Temple and Schur bounds for Ni₅ as a 5-site fragment of the triangular lattice

All 5 sites are Ni²⁺ (s = 1). H = Σ J Sᵢ·Sⱼ over 6 bonds (model values, cm⁻¹):
J = 12 on 1–2, 2–3, 2–4
J = −8 on 3–4, 3–5, 4–5
Bound E(S), the lowest energy of total spin S, and find the ground state's spin.

Bounds are rounded outwards (lower ones down, upper ones up), and the squared elements w and the terms of Schur's sum are rounded up. Errors and differences come from the printed numbers.

With S(…) summing spins, H is H₀ = −8 S₃·S₅ − 8 S(3,5)·S₄ + 12 S(1,3,4,5)·S₂ plus V = −12 S₂·S₅. If S(3,5), S(3,4,5) and S(1,3,4,5) have spins a, b and c, H₀ has Kambe's levels ε = −4 b(b+1) − 6 c(c+1) + 6 S(S+1) + 12. Also −12 S₂·S₅ ≥ −12×1×1 = −12.

By Weyl, a sector's nth level is at least its nth ε − 12; ρ is this bound for n = 2. Its first Kambe state has ⟨H⟩ = η ≥ E, where each bond of V adds J × projection factors × the dot product of the groups it joins. V's squared elements w to other states follow from 6j symbols, and only nonzero ones are listed. Temple gives E ≥ η − Σw/(ρ − η) if η < ρ. The Schur complement gives E ≥ L if L < ρ and Σ w/(ε − 12 − L) ≤ η − L.

S = 3, 10 multiplets: (a, b, c) = (2, 3, 4) at ε = −84, (2, 3, 3) at −36, (1, 2, 3) at −12, (2, 2, 3) at −12, …
  η = −84 − 12×(1/4)×(−5) = −69, and ρ = −48.
  To (2, 3, 3) at −36: w = 12²×9/112 < 11.58
  To (1, 2, 3) at −12: w = 12²×27/56 < 69.43
  To (2, 2, 3) at −12: w = 12²×9/56 < 23.15
  Temple: E ≥ −69 − 104.16/21 ≥ −73.96.
  Schur: L = −71.45 works, as 11.58/23.45 + 69.43/47.45 + 23.15/47.45 ≤ 0.494 + 1.464 + 0.488 = 2.446 ≤ 2.45.

S = 2, 15 multiplets: (a, b, c) = (2, 3, 3) at ε = −72, (1, 2, 3) at −48, (2, 2, 3) at −48, (2, 3, 2) at −36, …
  η = −72 − 12×(11/36)×(−4) = −172/3, between −57.334 and −57.333, and ρ = −60.
  To (1, 2, 3) at −48: w = 12²×2/27 < 10.67
  To (2, 2, 3) at −48: w = 12²×2/81 < 3.556
  To (2, 3, 2) at −36: w = 12²×8/81 < 14.23
  To (1, 2, 2) at −12: w = 12²×56/135 < 59.74
  To (2, 2, 2) at −12: w = 12²×56/405 < 19.92
  Temple fails, as η ≥ ρ.
  Schur: L = −63.89 works, as 10.67/3.89 + 3.556/3.89 + 14.23/15.89 + 59.74/39.89 + 19.92/39.89 ≤ 2.743 + 0.915 + 0.896 + 1.498 + 0.5 = 6.552 ≤ 6.556.

S = 1, 15 multiplets: (a, b, c) = (2, 3, 2) at ε = −60, (1, 2, 2) at −36, (2, 2, 2) at −36, (0, 1, 2) at −20, …
  η = −60 − 12×(4/9)×(−3) = −44, and ρ = −48.
  To (1, 2, 2) at −36: w = 12²×7/60 = 16.8
  To (2, 2, 2) at −36: w = 12²×7/180 = 5.6
  To (1, 2, 1) at −12: w = 12²×7/20 = 50.4
  To (2, 2, 1) at −12: w = 12²×7/60 = 16.8
  Temple fails, as η ≥ ρ.
  Schur: L = −52.01 works, as 16.8/4.01 + 5.6/4.01 + 50.4/28.01 + 16.8/28.01 ≤ 4.19 + 1.397 + 1.8 + 0.6 = 7.987 ≤ 8.01.

Diagonalization certifies −70.9207 ≤ E(3) ≤ −70.9206. Errors from that upper end, relative to η − E ≈ −69 + 70.9206 = 1.9206, with Schur and Ritz keeping the lowest Kambe states exactly:
  Weyl: ≥ −96 (1306%)
  Temple: ≥ −73.96 (158%)
  1 state: ≥ −71.45 (28%), ≤ −69 (100%)
  2 states: ≥ −71.31 (20%), ≤ −69.31 (84%)
  4 states: ≥ −70.933 (0.65%), ≤ −70.865 (2.9%)
  5 states: ≥ −70.933 (0.65%), ≤ −70.866 (2.8%)
  7 states: ≥ −70.9275 (0.36%), ≤ −70.884 (1.9%)
With the true second level, about −34.70, in place of ρ, Temple's formula would give −69 − 104.16/34.3 ≈ −72.04, an error of 58%.

For other spins Weyl gives E(4) ≥ −48 from (2, 3, 4), E(0) ≥ −36 from (1, 2, 1), E(5) ≥ 12 from (2, 3, 4). So S = 3 is lowest, by between −63.89 + 70.9206 = 7.0306 and −57.333 + 70.9207 = 13.5877 cm⁻¹.